Temple's inequality by Wick ordering in three dimensions

(a) A particle in three dimensions has H = −∇² + V with V = 2z⁴ + 4x² + 2xz + y² + yz/4 + z² (ħ²/2m = 1). E₀ is its lowest energy. Enclose E₀ from the mean and variance of H in a Gaussian.
(b) As in (a), with V = 2z⁴ + 4x² + 2xz + y² + yz/4 + 4z².

Bounds are rounded outwards (lower ones down, upper ones up), and energy variances are rounded up. Gaps and percentages come from the rounded numbers as printed.

(a) The ground state is unchanged by every reversal of coordinates that keeps V; let E₁ be the next such level. With V₀ = 289x²/100 + 81y²/100 + 49z²/25,
  V − V₀ = 2(z² − 49/100)² + (111/100)(x + 100z/111)² + (19/100)(y + 25z/38)² + 569z²/33744 − 2401/5000
V₀'s first such excited state is the one that grows as y² times its Gaussian, at 17/10 + 9/10 + 7/5 + 9/5 + 9/5 = 38/5, so E₁ ≥ 38/5 − 2401/5000 > 71/10 = ρ. If E₁ ≥ ρ, then (H − E₀)(H − ρ) ≥ 0, so a state of mean energy η < ρ and variance σ² gives Temple's bounds η − σ²/(ρ − η) ≤ E₀ ≤ η.

If a Gaussian φ² gives x the variance α, the Wick powers :x²: = x² − α, :x³: = x³ − 3αx and :x⁴: = x⁴ − 6αx² + 3α² are orthogonal, with ⟨(:xⁿ:)²⟩ = n!αⁿ. Mixed powers are their products. In them, the constant term of Hφ/φ is η and the rest gives σ².

Take φ = e^(−x² − y²/2 − z²), with variances (1/4, 1/2, 1/4). Then
  Hφ/φ = 2z⁴ + 2xz + yz/4 − 3z² + 5
    = 2:z⁴: + 2:xz: + (1/4):yz: + 37/8
  σ² = 2²(3/32) + 2²(1/16) + (1/4)²(1/8) ≤ 0.633
with 59% of that from :z⁴:. So η = 37/8 and E₀ ≥ 37/8 − 0.633/(71/10 − 37/8) = 28837/6600 > 4.369.

So 4.369 ≤ E₀ ≤ 4.625, a gap of 5.6% of the zero-point energy. Numerically (uncertified) E₀ ≈ 4.5729. On the same scale the lower bound misses it by 4.5%, and the upper by 1.1%.

(b) With V₀ = 289x²/100 + 81y²/100 + 4z²,
  V − V₀ = 2(z² − 1/4)² + (111/100)(x + 100z/111)² + (19/100)(y + 25z/38)² + 569z²/33744 − 1/8
V₀'s first such excited state is the one that grows as y² times its Gaussian, at 17/10 + 9/10 + 2 + 9/5 + 9/5 = 41/5, so E₁ ≥ 41/5 − 1/8 > 8 = ρ.

Take φ = e^(−x² − y²/2 − 3z²/2), with variances (1/4, 1/2, 1/6). Then
  Hφ/φ = 2z⁴ + 2xz + yz/4 − 5z² + 6
    = 2:z⁴: + 2:xz: + (1/4):yz: − 3:z²: + 16/3
  σ² = 2²(1/54) + 2²(1/24) + (1/4)²(1/12) + 3²(1/18) ≤ 0.746
with 67% of that from :z²:. So η = 16/3 and E₀ ≥ 16/3 − 0.746/(8 − 16/3) = 60643/12000 > 5.053.

Take φ = e^(−x² − y²/2 − 5z²/4), with variances (1/4, 1/2, 1/5). Then
  Hφ/φ = 2z⁴ + 2xz + yz/4 − 9z²/4 + 11/2
    = 2:z⁴: + 2:xz: + (1/4):yz: + (3/20):z²: + 529/100
  σ² = 2²(24/625) + 2²(1/20) + (1/4)²(1/10) + (3/20)²(2/25) ≤ 0.362
with 55% of that from :xz:. So η = 529/100 and E₀ ≥ 529/100 − 0.362/(8 − 529/100) > 5.156.

So 5.156 ≤ E₀ ≤ 5.290, a gap of 2.5% of the zero-point energy. Numerically (uncertified) E₀ ≈ 5.2604. On the same scale the lower bounds 5.053 and 5.156 miss it by 3.9% and 2.0%, and the upper bounds 5.334 and 5.290 by 1.4% and 0.56%.